Weighted clusters for the spin-1/2 ring-exchange model on a four-coordinated tetragonal net, J = (1, 1), K = 0.2

Spins 1/2 sit on an infinite four-coordinated tetragonal net. Its 3D cell has eight sites (A1 to A8), and A4(−1,−1,1) is A4 shifted by (−1,−1,1) cells. Each cell's 16 bonds form two symmetry classes:
class 1, J₁ = 1: A1–A3, A1–A6, A2–A4(−1,−1,1), A2–A7, A3–A8, A4–A5, A5–A7(1,1,0), A6–A8(0,0,1) (making chains)
class 2, J₂ = 1: A1–A2, A1–A2(1,0,−1), A3–A4, A3–A4(0,−1,0), A5–A8, A5–A8(1,0,0), A6–A7, A6–A7(0,1,1) (making chains)
H = Σ J Sᵢ·Sⱼ + K Σ R counts each bond once, with K = 0.2 and ħ = 1. Each cell has a term R on the rings A1–A2–A7–A6, A1–A2(1,0,−1)–A4(0,−1,0)–A3, A3–A4–A5–A8 and A5–A7(1,1,0)–A6(1,0,−1)–A8(1,0,0). It is the cyclic permutation of the four spins plus its inverse. Bound the ground-state energy per site, e.

Bounds are rounded outwards (lower ones down, upper ones up). Unless stated otherwise, gaps and percentages come from the printed numbers.

Let c₁, c₂ be the means of ⟨S·S⟩ over each class and r that of ⟨R⟩ over the rings. Then e = c₁ + c₂ + 0.1 r. One bond has S·S = −3/4, 1/4 at total spin 0, 1, with levels −0.75, 0.25. R lies between −2 and 2. Term by term, e ≥ −2 × 0.75 − (1/2) × 0.4 = −1.7000.

Any state bounds e from above. These repeat a unit along the given cell vectors, perhaps with commuting or disjoint gates on top, so that interval arithmetic can evaluate them on the infinite lattice.
optimized unit | repeated by | e ≤
eight unentangled spins | (1,0,0) (0,1,0) (0,0,1) | −0.5 + 10⁻⁶
one 16-site cluster | (1,1,0) (1,−1,−1) (0,0,1) | −0.5923
one 16-site cluster joined by four 4-site gates | (1,0,0) (1,−1,−2) (0,1,0) | −0.6419

For Anderson's cluster bound, spread one cell's total couplings, 8 for c₁, 8 for c₂ and 0.8 for r, over the matching terms in a cluster, to make an operator W. Averaged over its symmetry copies, ⟨W⟩ = 8e in the ground state, so e ≥ λ/8 for its lowest eigenvalue λ. The weights can be tuned, and other terms added with weights that cancel over equivalent places, since neither changes that average. These are six of 45 clusters tried with tuned weights, each the best trade-off of bound and simplicity in its size range, except III, picked as a weaker contrast:
I, a square with two of its eight neighbours: A1, A2, A7, A6, A3, A5(−1,−1,0)
II, A1 with its four neighbours and two further sites: A1, A3, A6, A2, A2(1,0,−1), A7, A4(0,−1,0)
III, a square with four of its eight neighbours: A1, A2, A7, A6, A1(−1,0,1), A2(1,0,−1), A6(0,−1,−1), A7(0,1,1)
IV, an octagon with three of its twelve neighbours: A1, A2, A7, A5(−1,−1,0), A8(0,−1,0), A5(0,−1,0), A4(0,−1,0), A3, A6, A2(1,0,−1), A6(0,−1,−1)
V, an octagon with four of its twelve neighbours: A1, A2, A7, A6(0,−1,−1), A8(0,−1,0), A5(0,−1,0), A4(0,−1,0), A3, A6, A3(0,−1,0), A2(1,0,−1), A5(−1,−1,0)
VI, a square with its eight neighbours and four further sites: A1, A2, A7, A6, A3, A8(0,0,1), A5(−1,−1,0), A4(−1,−1,1), A1(−1,0,1), A2(1,0,−1), A6(0,−1,−1), A7(0,1,1), A4(0,−1,0), A8(0,−1,0), A3(−1,0,1), A5(−1,0,1)

The table has certified lower bounds on e, with the number of free weights in brackets. The gap is from a row's best bound to the best trial state's energy, relative to 0.6669, that state's depth below the infinite-temperature energy 0.025.
cluster | sites | bonds by class | equal weights | tuned weights | added pair terms | added four-site terms | gap | seconds
I | 6 | 4+2 | −0.8112 | −0.7588 (1) | −0.7577 (2) | none free | 17% | <0.1
II | 7 | 4+4 | −0.7540 | −0.7242 (2) | −0.7213 (3) | none free | 12% | <0.1
III | 8 | 2+6 | −0.8513 | −0.7574 (1) | none free | none free | 17% | 0.2
IV | 11 | 7+7 | −0.7279 | −0.7070 (14) | −0.6849 (46) | not run | 6.4% | 3
V | 12 | 8+8 | −0.6996 | none free | −0.6820 (1) | none free | 6.0% | 0.2
VI | 16 | 10+10 | −0.7313 | −0.6906 (5) | −0.6810 (14) | not run | 5.9% | 22
On VI, tuned weights close 46% of the gap from −0.7313 and added pair terms 11%. The 7 sites of II beat the 8 of III by 0.0361.

Number the sites of VI from 1 to 16. Each row's terms share its weight evenly.
for | terms | equal weight | mean in a ground state of that W | tuned weight
c₁ | 1–4, 2–3 | 1.6 | −0.328 | 3.76
c₁ | 1–5, 2–8, 3–7, 4–6 | 3.2 | −0.355 | 3.33
c₁ | 9–15, 10–13, 11–14, 12–16 | 3.2 | −0.467 | 0.91
c₂ | 1–2, 3–4 | 1.6 | −0.328 | 3.76
c₂ | 1–10, 2–9, 3–11, 4–12 | 3.2 | −0.355 | 3.33
c₂ | 5–13, 6–16, 7–14, 8–15 | 3.2 | −0.467 | 0.91
r | 1–2–3–4 | 0.16 | −0.044 | 0.35
r | 1–10–13–5, 7–3–11–14, 9–2–8–15, 16–12–4–6 | 0.64 | 0.728 | 0.45
Equal weights let c₂ be −0.467 on 5–13 but −0.328 on the equivalent 1–2. Tuning gives these two terms the weights 0.23 and 1.9, and both means become −0.345 in a mixture of the tuned W's lowest states. For total Sᶻ = 0, 1, 2, 3, 4, W's lowest levels are −5.5247, −5.4935, −5.4265, −5.3066, −5.0601, and no other sector goes below the least of them. With these rounded weights, interval Cholesky factorization proves W ≥ −5.5248, so e ≥ −0.6906.

That optimum still tells apart operators that the lattice makes equivalent. Added terms equalize the sets (a), (b) and (c) in turn, each the best of up to four tried, using seven of the nine further free weights.
set | added terms | mean just before its turn | weight
(a) | S·S on 1–3, 2–4 | 0.225 | 0.56
(a) | S·S on 1–13, 2–15, 3–14, 4–16 | 0.218 | −2.57
(a) | S·S on 5–10, 6–12, 7–11, 8–9 | 0.250 | 2.47
(a) | S·S on 13–14, 15–16 | 0.238 | −0.46
(b) | S·S on 1–7, 2–6, 3–5, 4–8 | −0.232 | 0.45
(b) | S·S on 1–16, 2–14, 3–15, 4–13 | −0.230 | −0.12
(b) | S·S on 9–16, 10–14, 11–13, 12–15 | −0.282 | −0.33
(c) | S·S on 1–11, 2–12, 3–10, 4–9 | −0.226 | 0.47
(c) | S·S on 1–15, 2–13, 3–16, 4–14 | −0.228 | −0.14
(c) | S·S on 5–14, 6–15, 7–13, 8–16 | −0.296 | −0.33
The eight earlier weights are now 3.83, 3.39, 0.78, 3.83, 3.39, 0.78, 0.35, 0.45. With this rounding, W ≥ −5.4476, so e ≥ −0.6810, a gain of 0.0096. With unrounded weights, the three steps bring 85.3%, 3.3% and 11.4% of the gain.

So −0.6810 ≤ e ≤ −0.6419, which is 0.1419 to 0.1810 below the unentangled state's −0.5. Diagonalizing 16 sites with periods (1,1,0) (1,−1,−1) (0,0,1) gives an uncertified −0.6773.
uncertified mean | optimum of cluster VI | best trial state | difference × coefficient in e
c₁ | −0.3400 | −0.3190 | 0.0210
c₂ | −0.3399 | −0.3198 | 0.0201
r | −0.0098 | −0.0322 | −0.0022
The last column adds up to 0.0389, which differs from cluster VI's gap of 0.0391 owing to rounding.

Reusing cluster V, without added terms, at other values of K gives these bounds, beside its uncertified means:
K | e ≥ | c₁ | c₂ | r
−0.4 | −0.8817 | −0.34 | −0.34 | 0.97
−0.2 | −0.7937 | −0.36 | −0.36 | 0.78
0 | −0.7281 | −0.36 | −0.36 | 0.51
0.4 | −0.7563 | −0.26 | −0.26 | −1.16
0.6 | −0.8942 | −0.24 | −0.24 | −1.39
1 | −1.1737 | −0.24 | −0.24 | −1.40
Used as a trial state at another K, the original ground state has energy e + (0.5 r)(K − 0.2), which can't be below that row's bound. Since e ≤ −0.6419, K = 0.4 gives r ≥ (−0.7563 + 0.6419)/0.1 ≥ −1.144 and K = −0.2 gives r ≤ (−0.7937 + 0.6419)/(−0.2) ≤ 0.759.